Freezing one spin at a time: a lower bound for a 12-site piece of the triangular lattice in the Hubbard model

The sites, with one orbital each, lie on a triangular grid:

 1   2
   3   4   5   6
     7   8   9  10
              11  12

The 21 nearest-neighbour bonds are 1–2–3–4–5–6, 7–8–9–10–11–12, 1–3, 2–4, 3–7, 4–7, 4–8, 5–8, 5–9, 6–9, 6–10, 9–11 and 10–12. The Hamiltonian is H = −t Σ hᵢⱼ + U Σ nᵢ↑nᵢ↓, where hᵢⱼ = Σσ (c†ᵢσ cⱼσ + h.c.) hops along a bond. Here t = 1 and U = 4, so energies are in units of t.

We bound E₀, the lowest energy of this finite lattice model with 10 electrons, from below using only 12×12 matrices.

Bounds are rounded outwards (lower ones down, upper ones up), unless marked “about”. Gaps and percentages come from the printed numbers.

The one-electron levels are −3.799, −2.969, −1.738, −0.842, 0.128, 0.258, 0.717, 1, 1.529, 1.553, 2 and 2.163, so 10 free electrons close a shell below a gap of 0.130. Minimizing the one-body part and the interaction separately gives about −18.44. From above, the best determinant found, which breaks spin symmetry with |n↑ − n↓| up to 0.78, gives −11.077 and a Lanczos vector of spin 0 over 627,264 determinants gives E₀ ≤ −12.477, a correlation energy of 1.400.

Every multiplet has a state with five electrons of each spin. Write H = H↑ + H↓, where H↑ has the up spins' one-body terms and half of the interaction. The down electrons don't move in H↑ (a Falicov–Kimball model), so its minimum is found by freezing them on five sites, raising those by 2, and filling the lowest five levels. H↓ has the same minimum. There are 792 patterns, in 396 symmetry classes, and all were bounded in interval arithmetic in 0.02 s. These are the lowest eight and the highest two. A bond is cut if just one of its ends holds a frozen electron.

frozen on | equivalent patterns | bonds cut | moving electrons there | energy ≥
{1, 3, 4, 9, 12} | 2 | 14 | 0.81 | −6.8199
{1, 4, 5, 9, 12} | 2 | 14 | 0.83 | −6.7673
{1, 3, 8, 9, 12} | 2 | 13 | 0.80 | −6.7429
{1, 3, 4, 9, 11} | 2 | 13 | 0.84 | −6.7334
{1, 4, 5, 9, 11} | 2 | 13 | 0.84 | −6.7183
{1, 4, 9, 10, 11} | 2 | 13 | 0.87 | −6.7087
{2, 3, 5, 7, 10} | 2 | 14 | 0.83 | −6.7075
{1, 2, 4, 9, 12} | 2 | 13 | 0.84 | −6.7059
{4, 5, 6, 7, 9} | 2 | 10 | 1.15 | −5.9390
{4, 5, 6, 7, 8} | 2 | 7 | 1.16 | −5.8755

With {1, 3, 4, 9, 12} frozen, the filled levels are −3.171, −2.219, −1.157, −0.554 and 0.280, and the next is 1.152. Before rounding, the filled levels add up to the table's first energy, so E₀ ≥ 2×(−6.8199) = −13.6398. That closes 80% of the distance from −18.44 to the upper bound and leaves 83% of the correlation energy.

Nothing yet makes the frozen and the moving electrons share one density, as the two spins do at Sᶻ = 0 in any multiplet. Adding Σ wᵢ(nᵢ↑ − nᵢ↓) to H↑ and subtracting it from H↓ leaves H unchanged, and keeps the halves mirror images. A moving electron now pays wᵢ and a frozen one −wᵢ. The table gives mean densities per spin and site for the pattern above, each rounded on its own, and tuned values of w, with w₁ = 0.

equivalent sites | frozen | moving | trial state | w
1, 12 | 1 | 0.13 | 0.46 | 0
2, 11 | 0 | 0.63 | 0.42 | −0.04
3, 10 | 1/2 | 0.34 | 0.40 | 0
4, 9 | 1 | 0.17 | 0.37 | 0.04
5, 8 | 0 | 0.52 | 0.41 | 0.04
6, 7 | 0 | 0.70 | 0.45 | 0.15

lowest patterns now | bonds cut | filled levels' sum ≥ | Σw over the pattern | energy ≥
{1, 4, 6, 8, 11} | 15 | −6.5001 | 0.19 | −6.6901
{1, 3, 4, 9, 12} | 14 | −6.6098 | 0.08 | −6.6898
{2, 6, 7, 8, 10} | 13 | −6.3894 | 0.3 | −6.6894
{1, 4, 5, 9, 12} | 14 | −6.5690 | 0.12 | −6.6890
{1, 3, 6, 8, 10} | 13 | −6.4946 | 0.19 | −6.6846
{2, 3, 5, 7, 10} | 14 | −6.5334 | 0.15 | −6.6834

So E₀ ≥ 2×(−6.6901) = −13.3802, and the gap shrinks by 22%, to 65% of the correlation energy. For other U and electron numbers N the same steps give:

U | N | a lowest pattern at w = 0 | bonds cut | E₀ ≥ | with tuned w | E₀ ≤ (determinant)
−4 | 10 | {2, 5, 6, 7, 11} | 14 | −30.899 | −30.612 | −28.175
0.5 | 10 | {1, 3, 4, 9, 12} | 14 | −17.606 | −17.485 | −17.357
2 | 10 | {1, 3, 4, 9, 12} | 14 | −15.586 | −15.340 | −14.310
8 | 10 | {1, 3, 6, 8, 11} | 14 | −11.281 | −11.144 | −7.816
16 | 10 | {1, 3, 6, 8, 11} | 14 | −9.467 | −9.248 | −5.684
4 | 4 | {1, 12} | 4 | −13.170 | −12.566 | −12.064
4 | 6 | {1, 6, 7} | 8 | −15.665 | −15.011 | −13.918
4 | 8 | {1, 4, 6, 12} | 12 | −15.360 | −15.268 | −13.469
4 | 12 | {1, 3, 4, 8, 10, 11} | 14 | −10.346 | −9.869 | −7.058
4 | 14 | {2, 3, 4, 5, 8, 9, 10} | 11 | −4.734 | −3.971 | −1.470
4 | 16 | {3, 4, 5, 6, 7, 8, 9, 10} | 6 | 3.261 | 3.982 | 5.742